Partition function of an Ising spin glass on a 2×5 grid with both diagonals

Spins σ = ±1 on sites a to j have H = −ΣJσσ′ over 21 bonds.
J = 1: bc, bf, bg, cd, ch, di, dj, hi
J = −1: ab, af, bh, de, dh, fg, ij
J = 3: ag, cg, ci, ej
J = −3: ei, gh
Bound ln Z at kT = 4.

Bounds are rounded outwards (lower ones down, upper ones up), and the gaps between them come from the printed numbers.

As a trial state, keep only the tree af, ag, bh, cd, cg, ci, ei, ej, gh. Correlations multiply along it, with t₁ = tanh(1/4) = 0.2449 and t₃ = tanh(3/4) = 0.6351, so the other bonds' J⟨σσ⟩ are: ab via gh, −t₁t₃²; bc via hg, t₁t₃²; bf via hga, −t₁²t₃²; bg via h, t₁t₃; ch via g, −t₃²; de via ci, t₁t₃²; dh via cg, t₁t₃²; di via c, t₁t₃; dj via cie, −t₁t₃³; fg via a, t₁t₃; hi via gc, −t₃³; ij via e, t₃². Gibbs–Bogoliubov adds (3t₁t₃ + 2t₁t₃² − t₃³ − t₁²t₃² − t₁t₃³)/T to 10 ln 2 + 3 ln cosh(1/4) + 6 ln cosh(3/4), so ln Z ≥ 8.654. Retuning the tree's correlations gives 8.732, with cd moving most, to 0.49.

If a random tree contains each bond with probability ρ, then H is the mean of tree models with couplings J/ρ, and convexity bounds ln Z from above. With the three trees
ag, bf, bh, ch, di, dj, ej, gh, hi
ab, bc, cg, ci, de, dh, ei, fg, ij
af, ag, bg, cd, cg, ci, ei, ej, gh
equally likely, ln Z ≤ 10 ln 2 + 5 ln cosh(3/4) + 4 ln cosh(9/8) ≤ 10.352. Weighting all spanning trees by Π|J| makes ρ = |J| times the effective resistance: it runs from 142/611 on ch to 75/106 on ag. The unrounded values give 10.394.

Any n sites can hold Σρ ≤ n − 1, and within that limit the best ρ evens out |J|/ρ. Taking the densest part each time, and then contracting it, gives the bonds among c, d, e, g, h, i, j, with Σ|J| = 23 for six tree bonds; then ab, ag, bc, bg, bh, with Σ|J| = 7 for two tree bonds; then af, bf, fg, with Σ|J| = 3 for one tree bond. So ln Z ≤ 10 ln 2 + 6 ln cosh(23/24) + 2 ln cosh(7/8) + ln cosh(3/4) ≤ 10.289, whatever the signs.

Splitting Z by the relative signs of some spins merges them into one, which feels the sum of their fields. Each line bounds one branch's ln Z with its own best ρ, after any constant ΣJσσ′/T among the merged spins.
c = h: field 4i; 1/4 + 9 ln 2 + ln cosh(1) + 2 ln cosh(7/8) + 2 ln cosh(3/4) + 2 ln cosh(5/8) ≤ 8.4904
c = −h: field 2b + 2d + 6g + 2i; −1/4 + 9 ln 2 + ln cosh(3/2) + 6 ln cosh(7/8) + ln cosh(3/4) ≤ 9.1545
c = h = a: field −b − f + 3g + 4i; 1/4 + 8 ln 2 + ln cosh(1) + 2 ln cosh(7/8) + 2 ln cosh(3/4) + 2 ln cosh(5/8) ≤ 7.798
c = h = −a: field b + f − 3g + 4i; 1/4 + 8 ln 2 + ln cosh(1) + 2 ln cosh(7/8) + 2 ln cosh(3/4) + 2 ln cosh(5/8) ≤ 7.798
c = −h = a: field b + 2d − f + 9g + 2i; −1/4 + 8 ln 2 + ln cosh(9/4) + 4 ln cosh(7/8) + 2 ln cosh(5/8) ≤ 8.599
c = −h = −a: field 3b + 2d + f + 3g + 2i; −1/4 + 8 ln 2 + 6 ln cosh(7/8) + ln cosh(3/4) ≤ 7.606
The table sums Z over these branches and those of further splits, giving each its own retuned tree for the lower bound. The spins are picked greedily for the upper bound, in an untimed search. Gaps are relative to ln Z − 10 ln 2, which by enumeration is 1.974.
spins merged | ln Z ≥ | ln Z ≤ | gap | time
ch | 8.825 | 9.570 | 38% | 0.08 s
cha | 8.847 | 9.418 | 29% | 0.2 s
chab | 8.868 | 9.266 | 20% | 0.3 s
chabe | 8.879 | 9.218 | 17% | 0.4 s
chabed | 8.895 | 8.964 | 3.5% | 0.6 s
chabedf | 8.901 | 8.926 | 1.3% | 0.9 s

Of 16 rings of 3 bonds, abg, bch, bfg, cdh, cgh, dej, dhi and dij are frustrated; of 24 rings of 4 bonds, 16 are frustrated. Enumeration gives the levels −23 (×2), −21 (×4), −19 (×6), −17 (×16), … and ln Z = 8.905. Bethe's choice ρ = 1 gives 8.945, which the bounds already show to be too high. At other temperatures, without branching, ln Z is bounded as follows.
T | tree ≥ | exact | reweighted ≤
16 | 7.04 | 7.07 | 7.17
8 | 7.39 | 7.46 | 7.85
2 | 13.10 | 13.28 | 17.43
1 | 23.93 | 23.99 | 33.71